Enclosing the natural occupation numbers of 4-nitroaniline

4-Nitroaniline, C₆H₆N₂O₂, has the SMILES Nc1ccc([N+](=O)[O-])cc1, whose order numbers its heavy atoms. It is held planar, with these (y, z) in Å and their images under y → −y: N1 (0, −2.80), C2 (0, −1.43), C3 (1.22, −0.71), C4 (1.22, 0.67), C5 (0, 1.36), N6 (0, 2.82), O7 (1.09, 3.40), H on N1 (−0.86, −3.32). The other hydrogens lie on the outer bisectors, with C–H = 1.09 Å. Ĥ is the Coulomb Hamiltonian of 8 of its 12 valence π electrons (64 electrons in all are frozen) in 8 orbitals: π₃² π₄² π₅² π₆² of Hartree–Fock (RHF) in 6-31G, and the 4 virtual π combinations closest to the STO-3G space. Its rounded integrals define a finite-basis problem, not the continuum one. Energies are in mEh, with totals counted from E(RHF) = −488.991 Eh. The Fock levels are π₃ −479 (39% on N1), π₄ −431 (50% each on O7 and O8), π₅ −374 (26% each on C10 and C3), π₆ −322 (27% on C5), π₇ 101 (31% on N6), π₈ 207 (27% each on C4 and C9), π₉ 235 (30% on C2) and π₁₀ 431 (18% on C2). Percentages are uncertified weights of orbitals on atoms and, below, of vectors in excitations i → a of the RHF determinant (only the largest are listed).

ψ is the lowest of 900 ¹A₁ states (in C₂v), and n₁ ≥ … ≥ n₈ are the eigenvalues of its spin-summed one-electron density matrix. Given sharp floors L under its energy and β under the next level, bound them from the energies E and occupations of trial states φ: Ritz vectors in the Hartree–Fock determinant's Krylov spaces. Bounds are rounded outwards. Widths are taken from the printed bounds; other table entries, intermediate steps and diagnostics use unrounded values.

As an exception, sums of occupations come from their rounded bounds. The margin (±) from Weyl's inequality is rounded up.

The second ¹A₁ level (81% π₆ → π₇), rounded down, is β = 177. A verified Cholesky factorization of Ĥ − β plus a rank-one term proves that only ψ lies below it (this step needs the whole matrix, and is not timed below). A converged Temple bound gives L ≈ −80.3784. By Eckart, the angle between φ and ψ has sin²θ ≤ (E − L)/(β − L). Half of any orbital's occupation is a probability, sin²α, and no measurement separates two states by more than their angle, so α moves by at most θ. By min–max this holds for each n_k.

Krylov 4 lies 1.2369 above L, so θ ≤ arcsin √(1.2369/257.378) ≈ 0.06938. Its n₅ = 0.1023 has α = 0.2281, so ψ's lies between 2 sin²(0.2281 − θ) and 2 sin²(0.2281 + θ), in [0.049, 0.172]. Its n₄ = 1.9017 has α = 1.3472, so ψ's lies between 2 sin²(1.3472 − θ) and 2 sin²(1.3472 + θ), in [1.833, 1.953]. Weyl's inequality with the trace distance gives only n₅ = 0.1023 ± 0.139, which does not even prove it positive. The last column divides by the uncertified true n₅ = 0.105.
φ | dimension | ms to find φ | E − L | θ ≤ | true θ (uncertified) | n₄ of φ | of ψ | n₅ of φ | of ψ | width/n₅
RHF | 1 | <0.1 | 80.4 | 0.593 | 0.35 | 2 | [1.375, 2] | 0 | [0, 0.625] | 6.0
Krylov 2 | 2 | 0.8 | 12.6 | 0.224 | 0.15 | 1.9475 | [1.716, 2] | 0.0555 | [0, 0.291] | 2.8
Krylov 4 | 4 | 2 | 1.24 | 0.0694 | 0.059 | 1.9017 | [1.833, 1.953] | 0.1023 | [0.049, 0.172] | 1.2
Krylov 6 | 6 | 2 | 0.233 | 0.0302 | 0.024 | 1.8995 | [1.871, 1.925] | 0.1049 | [0.079, 0.134] | 0.52
Krylov 8 | 8 | 3 | 0.0231 | 0.00948 | 0.0069 | 1.9009 | [1.892, 1.909] | 0.1034 | [0.095, 0.112] | 0.16
Krylov 12 | 12 | 4 | 0.000337 | 0.00115 | 0.00079 | 1.8995 | [1.8984, 1.9005] | 0.1047 | [0.1036, 0.1058] | 0.021

With Krylov 12's θ ≤ 0.00115:
occupation | φ's natural orbital | in φ | α | in ψ
n₁ | 86% π₃ | 1.9857 | 1.4860 | [1.98527, 1.98605]
n₂ | 86% π₆ | 1.9469 | 1.4071 | [1.9461, 1.9476]
n₃ | 99% π₅ | 1.9400 | 1.3966 | [1.9391, 1.9408]
n₄ | 99% π₄ | 1.8995 | 1.3447 | [1.8984, 1.9005]
n₅ | 94% π₇ | 0.1047 | 0.2308 | [0.1036, 0.1058]
n₆ | 100% π₈ | 0.0587 | 0.1721 | [0.0579, 0.0595]
n₇ | 92% π₉ | 0.0498 | 0.1584 | [0.0490, 0.0506]
n₈ | 98% π₁₀ | 0.0149 | 0.0864 | [0.01448, 0.01528]

The weak occupations, from n₅ on, add up to [0.2249, 0.2312], while 8 less the others gives [0.2250, 0.2312]. Between 0.02 and 1.98, a common rule for choosing active orbitals, lie n₂ to n₇, and provably no others. Lowering L by 0.1 would widen n₅ to [0.087, 0.123], by 1 to [0.056, 0.167] and by 10 to [0.002, 0.341].